Three charges, L = 1 with even parity: a moment bootstrap for the energy, and which identities to add

Particles 1, 2 and 3 move with masses 1, 4 and 2 and charges −1, −1 and 4, and their centre of mass is at rest. The distances of 1 and 2 from 3 are a and b, and from each other u. Throughout, ∇² stands for Σ∇ᵢ²/mᵢ and ∇f·∇g for Σ∇ᵢf·∇ᵢg/mᵢ, summed over the moving particles. E is the lowest level with orbital angular momentum 1 and even parity. In units with ħ = 1, in which the Coulomb energy of unit charges at unit distance is 1,
  H = −∇²/2 + V, with V = −4/a − 4/b + 1/u.
A large variational calculation gives E ≈ −3.58128 (computed), and the continuum for this symmetry starts at −8/3 (the symmetry rules out s orbitals). The task is to prove a lower bound without a basis set.

The configurations are |a − b| ≤ u ≤ a + b. The cosines of the triangle's angles at 1, 2 and 3 are c₁ = (a² + u² − b²)/(2au), c₂ = (b² + u² − a²)/(2bu) and c = (a² + b² − u²)/(2ab). The Cartesian coordinates x₁, y₁, x₂, y₂ are measured from 3. The lowest state with angular momentum 0 about the z axis is unique and has no nodes beyond those that its symmetry forces, so it is χ times a function of a, b and u, where χ = x₁y₂ − y₁x₂. As ∇²χ = 0, ∇²(χf) = χΔf, where Δf = ∇²f + 2∇χ·∇f/χ. Then
  |∇a|² = 3/2, |∇b|² = 3/4, |∇u|² = 5/4, ∇a·∇b = c/2, ∇a·∇u = c₁, ∇b·∇u = c₂/4, Δa = 6/a, Δb = 3/b, Δu = 5/u.

Let ψ be the lowest state, ⟨X⟩ the mean of X with weight |ψ|², and g = ∇ ln(ψ/χ). For any function f, ⟨f(H − E)⟩ = 0, which after integrating by parts reads
  ⟨f|g|²/2 + f(V − E) − Δf/4⟩ = 0.
For any vector field Y, integrating by parts gives
  ⟨Y·g + div Y/2⟩ = 0,
where div includes the weight |χ|², so that div(h∇v) = ∇h·∇v + hΔv. Here Y and ∇f must stay bounded near the charges, have no jumps, and grow at most like a power, so that no boundary term is left. The bootstrap keeps a few of these identities, forgets that they come from a wave function, and allows any probability distribution of the configuration and of g that satisfies them. The bound is the lowest energy of any allowed distribution. An identity that this distribution already satisfies can't improve it alone. One that it violates may not either, if other distributions tie with it. To prove a bound, add the identities with multipliers, so that f and Y become sums, and κ multiplies the virial theorem, ⟨|g|²/2 − V′/2⟩ = 0, where V′ is the derivative of V with respect to a dilation, which multiplies each term by its degree in length. Completing the square in g gives
  ⟨f(V − E) − κV′/2 − Δf/4 + div Y/2 − |Y|²/(2(f + κ))⟩ ≤ 0, provided that f ≥ 0 and f + κ ≥ 0.
So if the function in these brackets is nowhere negative with E₀ in place of E, then (E − E₀)⟨f⟩ ≥ 0, and E ≥ E₀. “Proved” means that this was verified rigorously for all configurations by Bernstein subdivision. Proved bounds are rounded down, and the gaps and their percentages come from the bounds and E as printed. Limits are for ε → 0⁺, and a vanishing probability can still add to a mean that is large there. The distributions are rounded, so they meet even the kept identities only to within about 3% of their terms.

Each round scans a list of 28 simple identities for single additions, taking each f with its matching Y. It also looks for groups, by adding all the identities up to some degree and, if they gain, dropping the least useful in turn. It sets aside additions that gain too little, are numerically doubtful, or would bring more than 8 new identities or 20 in all. Of the rest it keeps the one with the largest estimate of ln(old gap/new gap)/(n + 1), even if another has a better bound. Here n is the number of identities added, and the gap is to the computed E. Any other additions shown are picked afterwards, and only if their bounds are worse and don't nearly tie. The tests on the distributions also come afterwards, and play no part in the choice.

Start with (1), (2) and (3):
  (1) f = 1: ⟨|g|²⟩/2 − 4⟨1/a⟩ − 4⟨1/b⟩ + ⟨1/u⟩ − E = 0.
  (2) Y = ∇a: ⟨∇a·g⟩ + 3⟨1/a⟩ = 0.
  (3) Y = ∇b: ⟨∇b·g⟩ + 3⟨1/b⟩/2 = 0.
With f = 1 and Y = 1.34∇a + 2.67∇b, E ≥ −5.9 is proved, which leaves a gap of 2.3 to the computed E.
The allowed distribution with the lowest energy is about this one (computed), which no wave function has:
  probability 1 at a = 1/ε + 2, b = 2, u = 1/ε (particle 1 far away, in line on the same side of 3), with g = −1.34∇a − 2.67∇b
  probability 1.3ε at a = 2 + ε, b = ε, u = 2 (particle 2 at 3, in line on the same side of 3), with g = −1.34∇a − 2.67∇b
  probability 1.1ε at a = ε, b = 2 + ε, u = 2 (particle 1 at 3, in line on the same side of 3), with g = −1.34∇a − 2.67∇b

Round 1. Some of the candidate identities, tested on this distribution with E = −5.9:
  (4) f = b: ⟨b|g|²⟩/2 − 3⟨1/b⟩/4 − 4 − 4⟨b/a⟩ + ⟨b/u⟩ − E⟨b⟩ = 0.
    Here the left side is 11.6 − 1.4 − 4.0 − 8.8 + 0 + 11.8 ≈ 9.2.
  (5) Y = b∇a: ⟨b∇a·g⟩ + 3⟨b/a⟩ + ⟨c⟩/4 = 0.
    Here the left side is −6.69 + 6.60 + 0.25 ≈ 0.16.
  (6) f = a: ⟨a|g|²⟩/2 − 3⟨1/a⟩/2 − 4 − 4⟨a/b⟩ + ⟨a/u⟩ − E⟨a⟩ = 0.
    Here the left side tends to +∞.
  (7) Y = a∇b: ⟨a∇b·g⟩ + 3⟨a/b⟩/2 + ⟨c⟩/4 = 0.
    Here the left side tends to −∞.
  (8) Y = a∇u: ⟨a∇u·g⟩ + 5⟨a/u⟩/2 + ⟨c₁⟩/2 = 0.
    Here the left side tends to −∞.
  (9) Y = ∇u: ⟨∇u·g⟩ + 5⟨1/u⟩/2 = 0.
    Here the left side is −0.673 + 0 ≈ −0.673.
  (10) f = a²: ⟨a²|g|²⟩/2 − 15/4 − 4⟨a²/b⟩ + ⟨a²/u⟩ − 4⟨a⟩ − E⟨a²⟩ = 0.
    Here the left side tends to +∞.
  (11) Y = a²∇a: ⟨a²∇a·g⟩ + 9⟨a⟩/2 = 0.
    Here the left side tends to −∞.
  (12) Y = a²∇b: ⟨a²∇b·g⟩ + 3⟨a²/b⟩/2 + ⟨ac⟩/2 = 0.
    Here the left side tends to −∞.
  (13) The virial theorem, from ⟨[H, G]⟩ = 0 for the generator G of dilations: ⟨|g|²⟩/2 − 2⟨1/a⟩ − 2⟨1/b⟩ + ⟨1/u⟩/2 = 0.
    Here the left side is 5.81 − 2.20 − 3.60 + 0 ≈ 0.01.
  (14) Y = a∇a: ⟨a∇a·g⟩ + 15/4 = 0.
    Here the left side tends to −∞.
Adding identities to those kept so far would give (computed):
  (4), (5), (6), (7) and (8): E ≥ −3.85
  (9): no gain (meaning under about 1% of what is left to gain)
  (10), (11) and (12): no gain
  (13): no gain
  (6), (7) and (14): no gain
Keep (4), (5), (6), (7) and (8). Leaving one of them out would give, for example (computed):
  (4), (5), (6) and (7) alone: E ≥ −4.42
With f = 1 + 0.971a + 0.31b and Y = (2.25 + 0.7b)∇a + (3.05 + 2.6a)∇b + 0.9a∇u, E ≥ −3.85 is proved, which leaves a gap of 0.27.
The allowed distribution with the lowest energy is about this one (computed), which no wave function has:
  probability 0.86 at a = 1.5, b = 0.63, u = 1.47 (75° apart as seen from 3), with g = −1.01∇a − 2.62∇b − 0.51∇u
  probability 0.14 at a = 0.6, b = 1.9, u = 1.3 (in line on the same side of 3), with g = −1.65∇a − 2.12∇b − 0.25∇u
  probability 0.2ε² at a = 1/ε², b = 1/ε, u = 1/ε² + 1/ε (both far away, in line on opposite sides of 3), with g = −2.68∇b − 0.927∇u
  probability 0.12ε² at a = 1/ε, b = 1/ε² + 1/ε, u = 1/ε² (both far away, in line on the same side of 3), with g = −2.26∇a
  probability 0.12ε at a = 1/ε, b = 0.42, u = 1/ε + 0.42 (particle 1 far away, in line on opposite sides of 3), with g = −2.68∇b − 0.927∇u

Round 2. Some of the candidate identities, tested on this distribution with E = −3.85:
  (13) as above.
    Here the left side is 4.49 − 1.61 − 2.88 + 0.35 ≈ 0.35.
  (14) as above.
    Here the left side is −3.13 + 3.75 ≈ 0.62.
Adding identities to those kept so far would give (computed):
  (13): E ≥ −3.828
  (14): E ≥ −3.792
Keep (14). With f = 1 + 1.67a + 0.401b and Y = (2.48 + 0.6a + 0.9b)∇a + (2.9 + 4.6a)∇b + 1.4a∇u, E ≥ −3.8 is proved, which leaves a gap of 0.22.
The allowed distribution with the lowest energy is about this one (computed), which no wave function has:
  probability 0.53 at a = 2.11, b = 0.59, u = 1.92 (63° apart as seen from 3), with g = −0.898∇a − 2.65∇b − 0.62∇u
  probability 0.47 at a = 0.8, b = 1.09, u = 1.23 (80° apart as seen from 3), with g = −1.42∇a − 2.37∇b − 0.4∇u
  probability 0.15ε² at a = 1/ε², b = 1/ε, u = 1/ε² + 1/ε (both far away, in line on opposite sides of 3), with g = −0.36∇a − 2.75∇b − 0.838∇u
  probability 0.11ε² at a = 1/ε, b = 1/ε² + 1/ε, u = 1/ε² (both far away, in line on the same side of 3), with g = −2.24∇a
  probability 0.043ε² at a = ε + ε², b = ε², u = ε (both at 3, in line on the same side of 3), with g = −2.48∇a − 2.9∇b

Round 3. Some of the candidate identities, tested on this distribution with E = −3.8:
  (13) as above.
    Here the left side is 4.48 − 1.68 − 2.74 + 0.33 ≈ 0.39.
  (15) Y = u∇a: ⟨u∇a·g⟩ + 3⟨u/a⟩ + ⟨c₁⟩/2 = 0.
    Here the left side is −4.42 + 3.61 + 0.37 ≈ −0.44.
  (16) f = ab: ⟨ab|g|²⟩/2 − 3⟨a/b⟩/4 − 3⟨b/a⟩/2 − 4⟨a⟩ + ⟨ab/u⟩ − 4⟨b⟩ − ⟨c⟩/4 − E⟨ab⟩ = 0.
    Here the left side tends to +∞.
  (17) Y = b∇u: ⟨b∇u·g⟩ + 5⟨b/u⟩/2 + ⟨c₂⟩/8 = 0.
    Here the left side is −1.07 + 1.45 + 0.03 ≈ 0.41.
Adding identities to those kept so far would give (computed):
  (13): E ≥ −3.772
  (13), (15) and (16): E ≥ −3.726
  (17): no gain
Keep (13), (15) and (16). Leaving one of them out would give, for example (computed):
  (15) and (16) alone: E ≥ −3.740
  (13) and (15) alone: E ≥ −3.759
With f = 1 + 1.13a + 0.24b + 0.02ab, Y = (2.173 + 0.7a + 1.16b − 0.6u)∇a + (3.35 + 3.1a)∇b + a∇u and κ = 0.4, E ≥ −3.73 is proved, which leaves a gap of 0.15.
One more round was tried, but did not end in a better proved bound.

With 12 identities, the gap is 6.4% of the first one, and 16% of the binding energy.